An exciton in a polarizable monolayer in a magnetic field

The Rytova–Keldysh attraction with screening length r₀ = 0.5 is v = ∫₀^∞ e^(−t) dt/√(r² + 0.25t²). In excitonic units the relative motion in the continuum plane has H = −½∇² + V, with V = −v + 0.0000125r² for equal masses and zero pseudomomentum in a field B = 0.01. Enclose E, the lowest level with angular momentum m = 0.

Bounds are rounded outwards (lower ones down, upper ones up), and coefficients so as to lower each tangent and raise the parabola. Gaps and percentages come from the printed numbers.

Near 0, v ≈ 2 ln(0.5615/r) + 4r, and far out v ≈ 1/r − 0.25/r³. Since V ≥ −1/r, the Coulomb level with no nodes, n = 1/2, gives E ≥ −1²/(2·0.5²) = −2. V is convex in 1/r, so it lies above its tangent at r = 0.47, −0.469 − 0.5208/r. Hence E ≥ −0.469 − 0.5208²/(2·0.5²) ≥ −1.012. V is concave in r², so it lies below the parabola −1.011 + 0.1822r² that touches at r = 1.3. Its frequency is ω = √0.3644, so E ≤ −1.011 + ω ≤ −0.407.

The positive function ψ = (r + 0.33)^(0.363) exp(−1.27r) has
  Hψ/ψ = V − 0.80645 + 0.085/r + 1.01101/(r + 0.33) + 0.1156155/(r + 0.33)².
Interval arithmetic shows that this exceeds −0.801 everywhere, so by Barta's theorem E does too.
Some values, each from the unrounded v:
r | r·v | V | tangent | parabola | Hψ/ψ
0.03 | 0.179 | −5.97 | −17.8 | −1.01 | −0.244
0.1 | 0.379 | −3.79 | −5.68 | −1.01 | −0.775
0.3 | 0.637 | −2.12 | −2.21 | −0.995 | −0.749
0.5 | 0.755 | −1.51 | −1.51 | −0.965 | −0.760
0.8 | 0.846 | −1.06 | −1.12 | −0.894 | −0.772
1 | 0.881 | −0.881 | −0.990 | −0.829 | −0.777
2 | 0.955 | −0.477 | −0.729 | −0.282 | −0.786
3 | 0.977 | −0.325 | −0.643 | 0.629 | −0.790
5 | 0.991 | −0.198 | −0.573 | 3.54 | −0.794

Temple's E ≥ ⟨H⟩ − variance/(ρ − ⟨H⟩) needs a floor ρ under all but one level of m = 0. The tangent at r = 2.5, with n = 3/2, gives −0.0207 − 0.9166²/(2·1.5²) ≥ −0.2075. That is used as ρ. The trial φ = (1 + 1.7r)exp(−1.7r) has Hφ = (2.89 − 2.4565r)exp(−1.7r) + Vφ, so ⟨H⟩ ≈ 0.48167 − 1.24261 + 0.00001 = −0.76093, the first term being kinetic, with variance 0.0534. Subtracting 0.0534/0.553 gives E ≥ −0.858.

Lehmann's and Ritz's bounds from (1 + αr)exp(−αr), with a geometric sequence of α chosen afresh in each row. The moments (uncertified) are Ritz's, and the variance is that of the mixture with the highest Temple bound. Gaps are relative to the last ⟨v⟩.
functions | first α | ratio | ⟨r⟩ | ⟨v⟩ | variance | lower | upper | gap/⟨v⟩ | seconds, given the α
1 | 1.7 | – | 0.915 | 1.24 | 0.053 | −0.858 | −0.760 | 0.082 | 0.05
2 | 1.4 | 3 | 1.04 | 1.17 | 0.0084 | −0.782 | −0.766 | 0.013 | 0.03
3 | 1.4 | 3 | 1.04 | 1.17 | 0.0052 | −0.7749 | −0.7666 | 0.0070 | 0.03
5 | 0.5 | 3 | 1.00 | 1.19 | 0.0016 | −0.7694 | −0.7677 | 0.0014 | 0.2
8 | 0.7 | 2 | 1.00 | 1.19 | 1.0e-4 | −0.768007 | −0.767915 | 7.7e-5 | 0.07
12 | 0.09 | 2 | 1.00 | 1.19 | 1.7e-5 | −0.767948 | −0.767925 | 1.9e-5 | 0.1
17 | 0.9 | 1.5 | 1.00 | 1.19 | 2.9e-7 | −0.76792754 | −0.76792706 | 4.0e-7 | 0.1

So −0.76792754 ≤ E ≤ −0.76792706. Half of the variance comes from r < 0.061 with one function, and from r < 1.8e-4 with 17. Relative to ⟨v⟩, the earlier lower bounds fall short of the best upper one by 104% (Coulomb), 21% (tangent) and 2.8% (Barta).

Varying r₀:
r₀ | tangent | parabola | lower | upper
0.175 | −1.5 | −0.475 | −1.1483 | −1.1482
0.35 | −1.18 | −0.437 | −0.8935 | −0.8934
0.5 | −1.012 | −0.407 | −0.7680 | −0.7679
0.7 | −0.862 | −0.372 | −0.6571 | −0.6570
1.4 | −0.592 | −0.293 | −0.4589 | −0.4588